# A lower bound for every wave function made of electron pairs in fixed orbitals: 6 electrons in 5 orbitals of formaldehyde oxide

Formaldehyde oxide (CH₂O₂, SMILES C=[O+][O-], with its heavy atoms numbered from the left). Bond lengths in Å: C–O2 1.25; O2–O3 1.29. We keep 6 electrons in 5 localized RHF/6-31G* orbitals, and freeze the other 18. Filled in the mean field: 1 = σ(O2–O3), 2 = π(C–O2), 3 = p(O3). Empty: 4 = π*(C–O2), 5 = σ*(O2–O3).

H = Σ h_pq E_pq + ½ Σ (pq|rs) (E_pq E_rs − δ_qr E_ps), where E_pq = a†_p↑ a_q↑ + a†_p↓ a_q↓. It is defined by these rounded integrals, in units of 10 millihartree, with h_pq = h_qp and (pq|rs) = (qp|rs) = (rs|pq). Any others are zero.
h11 = −413, h22 = −297, h33 = −283, h44 = −226, h55 = −290, h15 = −9, h23 = −27, h24 = 53, h34 = −16
(11|11) = 88, (11|22) = 55, (11|33) = 55, (11|44) = 45, (11|55) = 75, (22|22) = 61, (22|33) = 34, (22|44) = 51, (22|55) = 46, (33|33) = 69, (33|44) = 34, (33|55) = 62, (44|44) = 51, (44|55) = 41, (55|55) = 78
(12|12) = 4, (13|13) = 3, (14|14) = 2, (15|15) = 20, (23|23) = 2, (24|24) = 15, (25|25) = 2, (34|34) = 7, (35|35) = 3, (45|45) = 1
(11|15) = 8, (11|23) = 6, (11|24) = −16, (11|34) = 4, (22|15) = 13, (22|23) = 2, (22|24) = −11, (22|34) = −5, (33|15) = −13, (33|23) = 4, (33|24) = −5, (33|34) = 13, (44|15) = 8, (44|23) = −1, (44|24) = −1, (44|34) = −5, (55|15) = −5, (55|23) = 5, (55|24) = −13, (55|34) = 9
(12|13) = 2, (12|14) = −2, (12|25) = 2, (12|45) = −2, (13|14) = −1, (13|25) = 1, (13|35) = −2, (13|45) = −1, (14|25) = −2, (14|35) = −1, (14|45) = 1, (15|24) = −7, (15|34) = −7, (23|24) = −4, (23|34) = 2, (24|34) = −2, (25|45) = −1, (35|45) = 1

Proved bounds are rounded outwards, the gaps between them come from the printed numbers, and a number after “at most” is rounded up. Means, estimates and other approximate numbers below are rounded one at a time, so a list of them can miss its exact total in the last digit, and one that shows as zero may just be small.

Let E be the lowest energy of 6 electrons among states in which each of these orbitals is either empty or doubly occupied (seniority zero). They include perfect pairing, the antisymmetrized geminal power and pair coupled cluster in these orbitals, so a lower bound on E limits the expectation value of H in any of those wave functions.

## Pairs as hard-core bosons

Let b_p = a_p↓ a_p↑ and N_p = b_p†b_p, which is 0 or 1. The b of different orbitals commute, and b_p b_p† = 1 − N_p. On these states
H = Σ_p (2 h_pp + (pp|pp)) N_p + Σ_{p<q} (4 (pp|qq) − 2 K_pq) N_p N_q + Σ_{p<q} K_pq (b_p†b_q + b_q†b_p),
with K_pq = (pq|pq). Count departures from the mean-field state Φ by x_i = 1 − N_i for its filled orbitals and x_a = N_a for its empty ones. Then the first two sums are
D = −1210 + 312 x1 + 189 x2 + 151 x3 + 71 x4 + 180 x5 + 212 x1x2 + 214 x1x3 − 176 x1x4 − 260 x1x5 + 132 x2x3 − 174 x2x4 − 180 x2x5 − 122 x3x4 − 242 x3x5 + 162 x4x5

## A trial state

Moving a pair from i to a raises D by some Δ. If that were the only excitation, it would have the amplitude −t, with t = K/(Δ/2 + √(Δ²/4 + K²)), and would lower the energy by K t. These are the main ones.

| i → a | K | Δ | t | K t |
| --- | --- | --- | --- | --- |
| 1 → 4 | 2 | 207 | 0.010 | 0.02 |
| 1 → 5 | 20 | 232 | 0.0856 | 1.71 |
| 2 → 4 | 15 | 86 | 0.169 | 2.54 |
| 2 → 5 | 2 | 189 | 0.011 | 0.02 |
| 3 → 4 | 7 | 100 | 0.070 | 0.49 |
| 3 → 5 | 3 | 89 | 0.034 | 0.10 |

Tuning the amplitudes numerically for the lowest energy gives
ψ = exp(−0.01 b4†b1 − 0.08 b5†b1 − 0.17 b4†b2 − 0.01 b5†b2 − 0.06 b4†b3 − 0.03 b5†b3) Φ.
Summing exactly over its 10 configurations gives ⟨x⟩ ≈ (0.006, 0.028, 0.004, 0.032, 0.007). D has the mean −1205.649 and the hops −9.103, both rounded up, so E ≤ −1214.75.

## A nearly linear bound on D

The squares will need a positive multiple of each x, so first get rid of most of D's products. They are large, but they are nearly those of the square of the total charge. With y_i = −x_i and y_a = x_a, the sum Σ y is zero, so we may subtract (Σ λ_p y_p)(Σ y). That takes λ_p + λ_q from the coefficient of each y_p y_q, and λ_p from that of x_p, as x² = x. If every y_p y_q had the same coefficient, taking each λ to be half of it would remove them all. In general we tune the λ numerically for the best final bound, together with the bounds on the products that remain. That tuning allows the square of any combination of the b, or of the b†, and not only the simpler squares in the next section. Tuning the λ, with general squares and nothing rounded, reaches a lower bound of about −1215.08 (computed, not proved). With
λ = (134, 52, 80, 42, 128),
D = −1210 + 178 x1 + 137 x2 + 71 x3 + 29 x4 + 52 x5 + 26 x1x2 + 2 x1x5 − 80 x2x4 − 34 x3x5 − 8 x4x5
Keep each positive product k_ia x_i x_a whose filled and empty orbitals are joined by a hop, and drop the other positive products. Bound each negative one by its own x, using x_p (1 − x_q) ≥ 0:
−80 x2x4 ≥ −80 x2, −34 x3x5 ≥ −28 x3 − 6 x5, −8 x4x5 ≥ −8 x5
That leaves
D ≥ −1210 + 178 x1 + 57 x2 + 43 x3 + 29 x4 + 38 x5 + 2 x1x5

## Squares that vanish to first order

To first order in its amplitudes, a state like ψ is annihilated by B_i = b_i† + Σ_a t_ia b_a† and by B_a = b_a + Σ_i t_ia b_i. Subtract Σ z_p B_p†B_p from H. Subtract the square of b_i†b_a + t_ia too, with the weight k_ia, which uses up a kept product and costs k_ia t_ia². That removes the hop between i and a exactly if t_ia = K_ia/(z_i + z_a + k_ia). The squares of the B also contain z_p x_p + r_p (1 − x_p), where r_p = Σ_q z_q t_pq², which we round up, and the r are what lowers the bound. A hop c between two filled or two empty orbitals becomes a square when |c| (x_p + x_q) is added, so that is taken from the x too. The z should be as large as all this allows. Subtracting μ Σ y trades the filled orbitals' coefficients against the empty ones'. The numerically tuned value μ = −4 leaves room for
z = (167.6, 48.9, 35.2, 34.4, 43)
B1 = b1† + (2/202) b4† + (20/212.6) b5†
B2 = b2† + (15/83.3) b4† + (2/91.9) b5†
B3 = b3† + (7/69.6) b4† + (3/78.2) b5†
B4 = b4 + (2/202) b1 + (15/83.3) b2 + (7/69.6) b3
B5 = b5 + (20/212.6) b1 + (2/91.9) b2 + (3/78.2) b3

The squares' cross terms also change the hops between two filled or two empty orbitals, to c = K_pq − Σ_s z_s t_ps t_qs. The table below adds up their unrounded sizes for each orbital, and rounds up. The c are about
3.85 for 1–2, 2.81 for 1–3, 1.34 for 2–3, 0.52 for 4–5

| orbital | coefficient of x, with μ | z | r | sizes of its leftover hops | what is left |
| --- | --- | --- | --- | --- | --- |
| 1 | 174 | 167.6 | 0.384 | 6.67 | 0.114 |
| 2 | 53 | 48.9 | 1.136 | 5.2 | 0.036 |
| 3 | 39 | 35.2 | 0.412 | 4.16 | 0.052 |
| 4 | 33 | 34.4 | 1.959 | 0.52 | 0.039 |
| 5 | 42 | 43 | 1.559 | 0.52 | 0.039 |

No leftover is negative. The terms k t² add up to at most 0.018. Hence E ≥ −1210 − 0.384 − 1.136 − 0.412 − 1.959 − 1.559 − 0.018 = −1215.468.

The lower bound is at most 0.72 below the upper bound. Evaluating each nonnegative part in ψ shows where that slack lies.

| part | slack |
| --- | --- |
| the squares for the filled orbitals | 0.11 |
| the squares for the empty orbitals | 0.10 |
| the squares for the leftover hops | 0.29 |
| the squares of the b_i†b_a + t | 0.00 |
| the products that were dropped or bounded | 0.20 |
| the leftover terms in x, and rounding | 0.01 |
| rounding of the total and of the rows above | 0.01 |

## Putting the other hops to work

A hop K between two filled or two empty orbitals was paid for by the plain square of b_p + b_q or its adjoint, which doesn't vanish on ψ. Use the square of B_p + B_q instead. It pays for part of the main hops as well, and should win back up to about K Σ_s (t_ps + t_qs)².

| hop | K | estimated gain |
| --- | --- | --- |
| 1–2 | 4 | 0.20 |
| 1–3 | 3 | 0.09 |
| 2–3 | 2 | 0.16 |
| 4–5 | 1 | 0.07 |

Do this for 1–2, 1–3, 2–3 and 4–5. So subtract Σ Z_pq B_p†B_q, where the matrix Z has z on its diagonal and these K off it, and is positive definite. The amplitudes must now solve Σ_j Z_ij t_ja + Σ_b t_ib Z_ba + k_ia t_ia = K_ia, and r_p = Σ t_pq Z_qs t_sp. With μ = −6, take
z = (172, 51.3, 36.5, 36.4, 45)
B1 = b1† + 0.0046 b4† + 0.0906 b5†
B2 = b2† + 0.1686 b4† + 0.0146 b5†
B3 = b3† + 0.0908 b4† + 0.032 b5†
B4 = b4 + 0.0046 b1 + 0.1686 b2 + 0.0908 b3
B5 = b5 + 0.0906 b1 + 0.0146 b2 + 0.032 b3

The squares' cross terms also change the hops between two filled or two empty orbitals, to c = K_pq − Z_pq − Σ t_ps Z_su t_uq. The table below adds up their unrounded sizes for each orbital, and rounds up. The c are about
−0.10 for 1–2, −0.15 for 1–3, −0.58 for 2–3, −0.40 for 4–5

| orbital | coefficient of x, with μ | z | r | sizes of its leftover hops | what is left |
| --- | --- | --- | --- | --- | --- |
| 1 | 172 | 172 | 0.371 | 0.26 | 0.111 |
| 2 | 51 | 51.3 | 1.05 | 0.69 | 0.06 |
| 3 | 37 | 36.5 | 0.352 | 0.74 | 0.112 |
| 4 | 35 | 36.4 | 1.833 | 0.41 | 0.023 |
| 5 | 44 | 45 | 1.49 | 0.41 | 0.08 |

No leftover is negative. Rounding the amplitudes leaves hops between filled and empty orbitals whose sizes add up to at most 0.009. The terms k t² add up to at most 0.017. Hence E ≥ −1210 − 0.371 − 1.05 − 0.352 − 1.833 − 1.49 − 0.009 − 0.017 = −1215.122.

The lower bound is at most 0.38 below the upper bound. Evaluating each nonnegative part in ψ shows where that slack lies.

| part | slack |
| --- | --- |
| the squares for the filled orbitals | 0.06 |
| the squares for the empty orbitals | 0.07 |
| the squares for the leftover hops | 0.02 |
| the squares of the b_i†b_a + t | 0.00 |
| the products that were dropped or bounded | 0.20 |
| the leftover terms in x, and rounding | 0.02 |
| rounding of the total and of the rows above | 0.01 |

## Testing a natural-orbital functional

Piris's functional PNOF7 prescribes the means of x_p x_q and b_p†b_q directly, without a wave function. Pair the orbitals as 1–5 and 2–4, and let φ_p = √(⟨x_p⟩(1 − ⟨x_p⟩)). The two orbitals of a pair are excited together, with ⟨b_i†b_a⟩ = −φ_i. Orbitals of different pairs are excited independently, and yet have ⟨b_p†b_q⟩ = −φ_p φ_q. With ⟨x⟩ = 0.008 and 0.031 for the pairs, which is near its minimum, and 0 for any other orbital, its energy is about −1214.51. That is above the proved bound, so this test doesn't rule these means out.

## Is the true ground state paired?

Now allow any state, and let E′ be the lowest energy of all. Diagonalizing numerically gives E′ ≈ −1217.942. That is below the lower bound on E, which suggests that the answer is no, but isn't a proof.

H is small enough to diagonalize numerically, so we use the ground state and its energy to choose a short trial state, allowing up to six configurations and 20 determinants in all. For an upper bound, mix these configurations, where |2↑↓20⟩ means a†_1↑ a†_1↓ a†_2↑ a†_3↓ a†_4↑ a†_4↓ acting on the vacuum, and so on:
φ1 = |22200⟩
φ2 = |20220⟩
φ3 = |02202⟩
φ4 = |↑2↑↓↓⟩ − |↑2↓↑↓⟩ − |↓2↑↓↑⟩ + |↓2↓↑↑⟩
φ5 = |2↑↓20⟩ − |2↓↑20⟩
φ6 = |22020⟩
The determinant |22200⟩ has the energy −2·413 − 2·297 − 2·283 + 88 + 61 + 69 + 4·55 + 4·55 + 4·34 − 2·4 − 2·3 − 2·2 = −1210. By the Slater–Condon rules, the lower triangle of ⟨φi|H + 1210|φj⟩ is
φ1: 0
φ2: 15, 86
φ3: 20, 0, 232
φ4: −26, 0, −26, 594
φ5: 4, −26, 0, 24, 128
φ6: 7, 2, 0, −26, −30, 100
Take ψ′ = 20 φ1 − 4 φ2 − 2 φ3 + φ4 − 2 φ5 − 2 φ6. Then ⟨ψ′|H + 1210|ψ′⟩ = −2622 and ⟨ψ′|ψ′⟩ = 436, so E′ ≤ −1210 − 2622/436 ≤ −1216.01.

That is below the bound on E, so every paired wave function in these orbitals misses the true energy by at least 0.88.

## Result

So, rounding outwards, −1215.13 ≤ E ≤ −1214.75 is proved for this Hamiltonian. The window is 0.38 wide (about 3.8 millihartree), against the 4.75 by which the upper bound lies below the mean-field determinant. Diagonalizing in floating point gives E ≈ −1214.77, which isn't part of the proof.

# The same method for 12 electrons in 8 orbitals of the thiocyanate ion

The thiocyanate ion (CNS⁻, SMILES N#C[S-]). It lies along z. Bond lengths in Å: N–C 1.16; C–S 1.62. We keep 12 electrons in 8 delocalized RHF/6-31G* orbitals, named by their main parts, and freeze the other 18. Filled in the mean field: 1 = σ(C–S) + s(S), 2 = s(S) + sp(N), 3 = σ(C–S) − s(S) + sp(N), 4 = πy(N–C) + py(S), 5 = px(S), 6 = πy(N–C) − py(S). Empty: 7 = πy*(N–C), 8 = σ*(C–S). Only h_pp and the Coulomb and exchange integrals are kept, as no others matter below.

H = Σ h_pq E_pq + ½ Σ (pq|rs) (E_pq E_rs − δ_qr E_ps), where E_pq = a†_p↑ a_q↑ + a†_p↓ a_q↓. It is defined by these rounded integrals, in units of 10 millihartree, with h_pq = h_qp and (pq|rs) = (qp|rs) = (rs|pq). Any others are zero.
h11 = −476, h22 = −371, h33 = −391, h44 = −382, h55 = −371, h66 = −363, h77 = −355, h88 = −370
(11|11) = 57, (11|22) = 27, (11|33) = 39, (11|44) = 36, (11|55) = 43, (11|66) = 38, (11|77) = 37, (11|88) = 53, (22|22) = 51, (22|33) = 35, (22|44) = 37, (22|55) = 24, (22|66) = 29, (22|77) = 42, (22|88) = 28, (33|33) = 38, (33|44) = 32, (33|55) = 35, (33|66) = 34, (33|77) = 34, (33|88) = 39, (44|44) = 43, (44|55) = 27, (44|66) = 32, (44|77) = 46, (44|88) = 36, (55|55) = 43, (55|66) = 35, (55|77) = 27, (55|88) = 40, (66|66) = 37, (66|77) = 32, (66|88) = 36, (77|77) = 52, (77|88) = 38, (88|88) = 53
(12|12) = 3, (13|13) = 8, (14|14) = 3, (15|15) = 7, (16|16) = 5, (17|17) = 2, (18|18) = 9, (23|23) = 17, (24|24) = 3, (25|25) = 2, (26|26) = 2, (27|27) = 5, (28|28) = 2, (34|34) = 2, (35|35) = 3, (36|36) = 3, (37|37) = 2, (38|38) = 7, (45|45) = 1, (46|46) = 9, (47|47) = 11, (48|48) = 1, (56|56) = 2, (58|58) = 2, (67|67) = 6, (68|68) = 2, (78|78) = 2

Let E be the lowest energy of 12 electrons among states in which each of these orbitals is either empty or doubly occupied (seniority zero).

## Pairs as hard-core bosons

On these states
H = Σ_p (2 h_pp + (pp|pp)) N_p + Σ_{p<q} (4 (pp|qq) − 2 K_pq) N_p N_q + Σ_{p<q} K_pq (b_p†b_q + b_q†b_p),
with K_pq = (pq|pq). Count departures from the mean-field state Φ by x_i = 1 − N_i for its filled orbitals and x_a = N_a for its empty ones. Then the first two sums are
D = −2567 + 215 x1 + 137 x2 + 110 x3 + 101 x4 + 73 x5 + 59 x6 + 162 x7 + 195 x8 + 102 x1x2 + 140 x1x3 + 138 x1x4 + 158 x1x5 + 142 x1x6 − 144 x1x7 − 194 x1x8 + 106 x2x3 + 142 x2x4 + 92 x2x5 + 112 x2x6 − 158 x2x7 − 108 x2x8 + 124 x3x4 + 134 x3x5 + 130 x3x6 − 132 x3x7 − 142 x3x8 + 106 x4x5 + 110 x4x6 − 162 x4x7 − 142 x4x8 + 136 x5x6 − 108 x5x7 − 156 x5x8 − 116 x6x7 − 140 x6x8 + 148 x7x8

## A trial state

Of the eleven excitations with a nonzero K, we keep only the ten with the largest t.

| i → a | K | Δ | t | K t |
| --- | --- | --- | --- | --- |
| 1 → 7 | 2 | 233 | 0.009 | 0.02 |
| 1 → 8 | 9 | 216 | 0.0416 | 0.37 |
| 2 → 7 | 5 | 141 | 0.035 | 0.18 |
| 2 → 8 | 2 | 224 | 0.009 | 0.02 |
| 3 → 7 | 2 | 140 | 0.014 | 0.03 |
| 3 → 8 | 7 | 163 | 0.043 | 0.30 |
| 4 → 7 | 11 | 101 | 0.1076 | 1.18 |
| 5 → 8 | 2 | 112 | 0.018 | 0.04 |
| 6 → 7 | 6 | 105 | 0.057 | 0.34 |
| 6 → 8 | 2 | 114 | 0.018 | 0.04 |

Tuning the amplitudes numerically for the lowest energy gives
ψ = exp(−0.01 b7†b1 − 0.04 b8†b1 − 0.03 b7†b2 − 0.01 b7†b3 − 0.04 b8†b3 − 0.1 b7†b4 − 0.01 b8†b5 − 0.05 b7†b6 − 0.01 b8†b6) Φ.
Summing exactly over its 24 configurations gives ⟨x⟩ ≈ (0.002, 0.001, 0.002, 0.010, 0.000, 0.003, 0.013, 0.003). D has the mean −2564.95 and the hops −4.30, both rounded up, so E ≤ −2569.25.

## A nearly linear bound on D

With y_i = −x_i and y_a = x_a, the sum Σ y is zero, so we may subtract (Σ λ_p y_p)(Σ y). Tuning the λ, with general squares and nothing rounded, reaches a lower bound of about −2569.31 (computed, not proved). With
λ = (73, 29, 67, 56, 50, 54, 62, 86),
D = −2567 + 142 x1 + 108 x2 + 43 x3 + 45 x4 + 23 x5 + 5 x6 + 100 x7 + 109 x8 + 9 x1x4 + 35 x1x5 + 15 x1x6 − 9 x1x7 − 35 x1x8 + 10 x2x3 + 57 x2x4 + 13 x2x5 + 29 x2x6 − 67 x2x7 + 7 x2x8 + x3x4 + 17 x3x5 + 9 x3x6 − 3 x3x7 + 11 x3x8 − 44 x4x7 + 32 x5x6 + 4 x5x7 − 20 x5x8
Keep each positive product k_ia x_i x_a whose filled and empty orbitals are joined by a hop, and drop the other positive products. Bound each negative one by its own x, using x_p (1 − x_q) ≥ 0:
−9 x1x7 ≥ −9 x1, −35 x1x8 ≥ −35 x1, −67 x2x7 ≥ −67 x2, −3 x3x7 ≥ −3 x3, −44 x4x7 ≥ −44 x4, −20 x5x8 ≥ −20 x5
That leaves
D ≥ −2567 + 98 x1 + 41 x2 + 40 x3 + x4 + 3 x5 + 5 x6 + 100 x7 + 109 x8 + 7 x2x8 + 11 x3x8

## Squares that vanish to first order

Subtract Σ z_p B_p†B_p from H. Subtract the square of b_i†b_a + t_ia too, with the weight k_ia, which uses up a kept product and costs k_ia t_ia². That removes the hop between i and a exactly if t_ia = K_ia/(z_i + z_a + k_ia). The numerically tuned value μ = 57 leaves room for
z = (129.5, 71.6, 64.6, 41.5, 45.1, 41.9, 42.3, 50.8)
B1 = b1† + (2/171.8) b7† + (9/180.3) b8†
B2 = b2† + (5/113.9) b7† + (2/129.4) b8†
B3 = b3† + (2/106.9) b7† + (7/126.4) b8†
B4 = b4† + (11/83.8) b7† + (1/92.3) b8†
B5 = b5† + (2/95.9) b8†
B6 = b6† + (6/84.2) b7† + (2/92.7) b8†
B7 = b7 + (2/171.8) b1 + (5/113.9) b2 + (2/106.9) b3 + (11/83.8) b4 + (6/84.2) b6
B8 = b8 + (9/180.3) b1 + (2/129.4) b2 + (7/126.4) b3 + (1/92.3) b4 + (2/95.9) b5 + (2/92.7) b6

The squares' cross terms also change the hops between two filled or two empty orbitals, to c = K_pq − Σ_s z_s t_ps t_qs. The table below adds up their unrounded sizes for each orbital, and rounds up. The c are about
2.94 for 1–2, 7.85 for 1–3, 2.91 for 1–4, 6.95 for 1–5, 4.91 for 1–6, 16.92 for 2–3, 2.75 for 2–4, 1.98 for 2–5, 1.85 for 2–6, 1.87 for 3–4, 2.94 for 3–5, 2.88 for 3–6, 0.99 for 4–5, 8.59 for 4–6, 1.98 for 5–6, 1.69 for 7–8

| orbital | coefficient of x, with μ | z | r | sizes of its leftover hops | what is left |
| --- | --- | --- | --- | --- | --- |
| 1 | 155 | 129.5 | 0.133 | 25.56 | 0.073 |
| 2 | 98 | 71.6 | 0.094 | 26.45 | 0.044 |
| 3 | 97 | 64.6 | 0.171 | 32.47 | 0.101 |
| 4 | 58 | 41.5 | 0.735 | 17.11 | 0.125 |
| 5 | 60 | 45.1 | 0.023 | 14.84 | 0.083 |
| 6 | 62 | 41.9 | 0.239 | 20.22 | 0.119 |
| 7 | 43 | 42.3 | 1.106 | 1.69 | 0.116 |
| 8 | 52 | 50.8 | 0.582 | 1.69 | 0.092 |

No leftover is negative. The terms k t² add up to at most 0.036. Hence E ≥ −2567 − 0.133 − 0.094 − 0.171 − 0.735 − 0.023 − 0.239 − 1.106 − 0.582 − 0.036 = −2570.119.

The lower bound is at most 0.87 below the upper bound.

| part | slack |
| --- | --- |
| the squares for the filled orbitals | 0.14 |
| the squares for the empty orbitals | 0.13 |
| the squares for the leftover hops | 0.55 |
| the squares of the b_i†b_a + t | 0.00 |
| the products that were dropped or bounded | 0.02 |
| the leftover terms in x, and rounding | 0.01 |
| rounding of the total and of the rows above | 0.02 |

## Putting the other hops to work

A hop K between two filled or two empty orbitals was paid for by the plain square of b_p + b_q or its adjoint, which doesn't vanish on ψ. Use the square of B_p + B_q instead.

| hop | K | estimated gain |
| --- | --- | --- |
| 1–2 | 3 | 0.02 |
| 1–3 | 8 | 0.10 |
| 1–4 | 3 | 0.07 |
| 1–5 | 7 | 0.04 |
| 1–6 | 5 | 0.06 |
| 2–3 | 17 | 0.15 |
| 2–4 | 3 | 0.09 |
| 2–5 | 2 | 0.01 |
| 2–6 | 2 | 0.03 |
| 3–4 | 2 | 0.05 |
| 3–5 | 3 | 0.02 |
| 3–6 | 3 | 0.04 |
| 4–5 | 1 | 0.02 |
| 4–6 | 9 | 0.38 |
| 5–6 | 2 | 0.01 |
| 7–8 | 2 | 0.08 |

Do this for 1–2, 1–3, 1–4, 1–5, 1–6, 2–3, 2–4, 2–6, 3–4, 3–6, 4–6 and 7–8, and skip any hop whose estimate is under 5% of the largest. So subtract Σ Z_pq B_p†B_q, where the matrix Z has z on its diagonal and these K off it, and is positive definite. The amplitudes must now solve Σ_j Z_ij t_ja + Σ_b t_ib Z_ba + k_ia t_ia = K_ia, and r_p = Σ t_pq Z_qs t_sp. With μ = 50, take
z = (147.7, 88.7, 86.8, 49.9, 44.9, 52.6, 50.6, 59.2)
B1 = b1† + 0.0062 b7† + 0.0408 b8†
B2 = b2† + 0.0319 b7† + 0.0069 b8†
B3 = b3† + 0.0071 b7† + 0.0414 b8†
B4 = b4† + 0.1038 b7† + 0.0041 b8†
B5 = b5† − 0.0008 b7† + 0.0165 b8†
B6 = b6† + 0.0477 b7† + 0.0137 b8†
B7 = b7 + 0.0062 b1 + 0.0319 b2 + 0.0071 b3 + 0.1038 b4 − 0.0008 b5 + 0.0477 b6
B8 = b8 + 0.0408 b1 + 0.0069 b2 + 0.0414 b3 + 0.0041 b4 + 0.0165 b5 + 0.0137 b6

The squares' cross terms also change the hops between two filled or two empty orbitals, to c = K_pq − Z_pq − Σ t_ps Z_su t_uq. The table below adds up their unrounded sizes for each orbital, and rounds up. The c are about
−0.03 for 1–2, −0.10 for 1–3, −0.05 for 1–4, −0.04 for 1–5, −0.05 for 1–6, −0.03 for 2–3, −0.17 for 2–4, 1.99 for 2–5, −0.08 for 2–6, −0.06 for 3–4, 2.96 for 3–5, −0.05 for 3–6, 1.00 for 4–5, −0.26 for 4–6, 1.99 for 5–6, −0.23 for 7–8

| orbital | coefficient of x, with μ | z | r | sizes of its leftover hops | what is left |
| --- | --- | --- | --- | --- | --- |
| 1 | 148 | 147.7 | 0.102 | 0.28 | 0.122 |
| 2 | 91 | 88.7 | 0.056 | 2.31 | 0.046 |
| 3 | 90 | 86.8 | 0.106 | 3.21 | 0.096 |
| 4 | 51 | 49.9 | 0.548 | 1.54 | 0.108 |
| 5 | 53 | 44.9 | 0.017 | 7.98 | 0.137 |
| 6 | 55 | 52.6 | 0.129 | 2.44 | 0.089 |
| 7 | 50 | 50.6 | 0.895 | 0.23 | 0.065 |
| 8 | 59 | 59.2 | 0.482 | 0.23 | 0.052 |

No leftover is negative. Rounding the amplitudes leaves hops between filled and empty orbitals whose sizes add up to at most 0.038. The terms k t² add up to at most 0.02. Hence E ≥ −2567 − 0.102 − 0.056 − 0.106 − 0.548 − 0.017 − 0.129 − 0.895 − 0.482 − 0.038 − 0.02 = −2569.393.

The lower bound is at most 0.15 below the upper bound.

| part | slack |
| --- | --- |
| the squares for the filled orbitals | 0.01 |
| the squares for the empty orbitals | 0.02 |
| the squares for the leftover hops | 0.03 |
| the squares of the b_i†b_a + t | 0.00 |
| the products that were dropped or bounded | 0.02 |
| the leftover terms in x, and rounding | 0.05 |
| rounding of the total and of the rows above | 0.02 |

## Result

So, rounding outwards, −2569.40 ≤ E ≤ −2569.25 is proved for this Hamiltonian. The window is 0.15 wide (about 1.5 millihartree), against the 2.25 by which the upper bound lies below the mean-field determinant. Diagonalizing in floating point gives E ≈ −2569.28, which isn't part of the proof.